The best shape of cluster for the Kondo lattice model on the diamond lattice at n = 1

Spin-½ electrons move on an infinite three-dimensional lattice with sites A and B in each cell. Each site i also has a localized spin ½, labelled i′. Each cell's bonds, with the far end's cell offset in brackets, are A–B, B–A(1,0,0), B–A(0,1,0), B–A(0,0,1). Each site has four bonds.

  H = −Σ_bonds t T_ij + Σ_sites J_K S_i·S_i′,

with T_ij = Σ_σ (c†_iσ c_jσ + h.c.) and S_i the spin at i. Here t = 1 and J_K = 1.5. There is n = 1 electron per site, and e is the ground-state energy per site.

Which of these clusters of five sites gives the highest lower bound on e? Sites are named by position, so B100 is site B of cell (1,0,0).
  (a) A010 B010 A011 B100 A110
  (b) A001 B001 A010 B010 A011
  (c) A000 B000 A001 A010 A100

Bounds are rounded outwards (lower ones down, upper ones up), and a tiny safety margin can shift even round values. Gaps come from the printed numbers.

Averaging a ground state over the lattice's symmetries keeps its energy and gives equivalent terms equal means. All sites are equivalent. So if a cluster operator h has the same total coefficient, for each type of term, as one cell of H, then 2e = ⟨h⟩, which is at least the lowest level λ of h over all sectors of particle number and Sᶻ. Particle–hole symmetry makes a chemical potential unnecessary. A cluster's means refer to the lowest state of h, or to a mixture if there are several. A cell has four bonds, so with the sites numbered as listed, equal weights are:
cluster | bonds | shape | weight of a bond | of a site
(a) | 12 23 25 45 | tree | 1 | 2/5
(b) | 12 25 34 45 | path | 1 | 2/5
(c) | 12 23 24 25 | star | 1 | 2/5

Upper bounds come from trial states. Uncorrelated sites, filled at random so as to minimize just the on-site terms, have energy −1.125. A Fermi sea among frozen local spins (hardly any net spin) gives e ≤ −1.8512. Separate rods holding 5/8 of the bonds, in matrix-product states of bond dimension 50, give e ≤ −1.6725. A gap is the distance from a lower bound to −1.8512, relative to the energy −1.125 + 1.8512 = 0.7262 gained over the uncorrelated sites.

N lists the particle numbers in one optimal mixture, with uncertified probabilities.
cluster | equal weights | optimized weights | gap | N | seconds
(a) | −2.8618 | −2.4378 | 81% | 2 (0.01), 3 (0.01), 4 (0.30), 5 (0.47), 6 (0.19), 7 (0.01), 8 (0.01) | 3
(b) | −2.9454 | −2.7889 | 129% | 5 | 2
(c) | −2.5881 | −2.1557 | 42% | 2 (0.058), 3 (0.086), 4 (0.148), 5 (0.404), 6 (0.158), 7 (0.088), 8 (0.058) | 1

Cluster (c) is best either way. Reweighting helps (c) most, by 0.4324.

The weights of (b) round to
  h = −1.24(T_12 + T_34)/2 − 2.76(T_25 + T_45)/2 + 2.23(S_2·S_2′ + S_4·S_4′)/2 + 0.77 S_5·S_5′.
With 0, 1, 2, … electrons the lowest levels are about 0.00, −2.50, −4.33, −5.23, −5.543, −5.578, −5.543, −5.23, −4.33, −2.50, 0.00. The proved minimum gives e ≥ −5.5778/2 = −2.7889.

The weights of (a) round to
  h = −2.67(T_12 + T_23)/2 − 1.33 T_25 + 3 S_2·S_2′.
The levels are about 0.00, −3.69, −4.876, −4.876, −4.876, −4.876, −4.876, −4.876, −4.876, −3.69, 0.00. The proved minimum gives e ≥ −4.8756/2 = −2.4378.

For (c), h is the sum over rows of the coefficient times the average of the operators.
operators | equal share | mean at equal shares (uncertified) | optimized coefficient, rounded
S_i·S_i′, total 3:
  S_1·S_1′, S_3·S_3′, S_4·S_4′, S_5·S_5′ | 4/5 | −0.52 | 0
  S_2·S_2′ | 1/5 | −0.07 | 3
The terms that leave no choice add −4(T_12 + T_23 + T_24 + T_25)/4.
The levels are about 0.00, −3.42, −4.311, −4.311, −4.311, −4.311, −4.311, −4.311, −4.311, −3.42, 0.00. The proved minimum gives e ≥ −4.3114/2 = −2.1557. Equal weights let ⟨S_2·S_2′⟩ exceed ⟨S_1·S_1′⟩ by 0.45, and the optimum brings both to about −0.24.

The gap 0.3045 of (c) splits among the terms of H by the difference of their uncertified means:
term | coefficient per site | mean in the bound | in the best trial state | part of the gap
T_ij | −2 | 0.8946 | 0.8757 | 0.038
S_i·S_i′ | 1.5 | −0.2444 | −0.0665 | 0.267

Two shapes can share H, each adding its own λ. Pairing (c) with (a) gains nothing at this precision. No other pair was tried.

Result: −2.1557 ≤ e ≤ −1.8512, a gap of 42%. The lower bound comes from cluster (c), as worked above.

With J_K set to zero, the optimized bounds become (a) −2.3095, (b) −2.6667 and (c) −2.0001, so the lead is unchanged.